Ising chain of five spins with a mode that stretches one bond and shortens another

With Pauli matrices X, Y, Z, and no cut-off on the quanta, whose energy is the unit,
H = h + a†a + gV(a + a†), g = 0.8,
h = X₁ + X₂ + X₃ + X₄ + X₅ − 0.5(Z₁Z₂ + Z₂Z₃ + Z₃Z₄ + Z₄Z₅),
V = Z₁Z₂ − Z₄Z₅.
Enclose the lowest energy E.

Bounds are rounded outwards (lower ones down, upper ones up). Gaps come from the printed numbers.

h has the lowest level −5.252. With |A|² = A†A, dropping |a + gV|² leaves h − 0.64V² ≥ −6.674, where
V² = 2 − 2Z₁Z₂Z₄Z₅.
The bound ignores the commutators
C = [h, V] = −2i(Y₁Z₂ + Z₁Y₂ − Y₄Z₅ − Z₄Y₅),
D = [V, C] = −4(X₁ + X₂ + X₄ + X₅),
C†C = 16 + 8(X₁X₂ + X₄X₅) − 8(Y₁Z₂Y₄Z₅ + Y₁Z₂Z₄Y₅ + Z₁Y₂Y₄Z₅ + Z₁Y₂Z₄Y₅).

Eigenstates have ⟨[H, Va]⟩ = ⟨(C − V)a − gV²⟩ = 0. Adding cg times this and its adjoint turns the square into |a + g(1 − c)V − gcC|², and leaves h − g²[(1 + c²)V² − c(1 − c)D + c²C†C]. Its lowest level, a lower bound on E for any c, is at least −5.982 at c = 0.1, −5.826 at 0.15, −5.811 at 0.2, −6.415 at 0.25 and −7.585 at 0.3 (near the best of eleven values tried, 10 ms in all). For c = 0.2 the operator is
h − 0.6656V² + 0.1024D − 0.0256C†C = −1.7408 + 0.5904(X₁ + X₂ + X₄ + X₅) + X₃ − 0.2048(X₁X₂ + X₄X₅) − 0.5(Z₁Z₂ + Z₂Z₃ + Z₃Z₄ + Z₄Z₅) + 0.2048(Y₁Z₂Y₄Z₅ + Y₁Z₂Z₄Y₅ + Z₁Y₂Y₄Z₅ + Z₁Y₂Z₄Y₅) + 1.3312Z₁Z₂Z₄Z₅.

The adiabatic bound works with the coordinate q = (a + a†)/2 instead. The zero-point energy of an oscillator of frequency κ gives a†a ≥ (1 − κ²)q² − (1 − κ)/2, and what is left can be minimized at each q. The lowest level of h + 1.6qV is concave in q, so it lies above its chords, and its slope is at most 3.2 in size. At q = 0, ±0.25, …, ±2 it is at least −5.252, −5.327, −5.544, −5.889, −6.337, −6.867, −7.457, −8.092, −8.761. With κ = 0.2 the worst piece is −4.217 − 2.12q + 0.96q² − 0.4, at q ≈ 1.104, so E ≥ −5.788. A finer and wider grid gives −5.780 at κ = 0.2, and a coherent state at q = 0.9375 gives E ≤ −5.337.

Ritz gives −5.488 with 1 quantum, −5.566 with 2, −5.621 with 4 and −5.632293 with 8. From below, E ≥ x if every 32×32 pivot Fₙ = h + n − x − (n + 1)g²VFₙ₊₁⁻¹V is positive, where a completed square shows Fₙ ≥ n/2 for large n. With that and Ritz at 24 quanta, E is in [−5.6323594, −5.6323593] (70 ms). Relative to the shift from h's level (≈ 0.380) the gaps are 274% (square), 47% (commutator) and 39% (adiabatic).

uncertified means | h | V² | D | C†C
lowest level at c = 0 | −5.04 | 2.55 | 14.87 | 22.30
at c = 0.2 | −5.14 | 2.35 | 14.97 | 25.20
Ritz state, with ⟨a†a⟩ ≈ 0.44 | −4.71 | 2.41 | 13.34 | 30.97

As g varies, with the lower bounds on the left:
g | square | commutator (c) | adiabatic (κ) | E | coherent state
0.2 | −5.328 | −5.280 (0.15) | −5.272 (0.96) | [−5.268, −5.267] | −5.251
0.4 | −5.567 | −5.368 (0.15) | −5.343 (0.82) | [−5.317, −5.316] | −5.251
0.6 | −5.999 | −5.534 (0.15) | −5.460 (0.6) | [−5.417, −5.416] | −5.251
0.8 | −6.674 | −5.811 (0.2) | −5.780 (0.2) | [−5.633, −5.632] | −5.337
1.2 | −8.982 | −7.952 (0.1) | −8.182 (0.05) | [−7.725, −7.724] | −7.692
1.6 | −12.798 | −11.960 (0.05) | −12.415 (0.05) | [−11.923, −11.922] | −11.914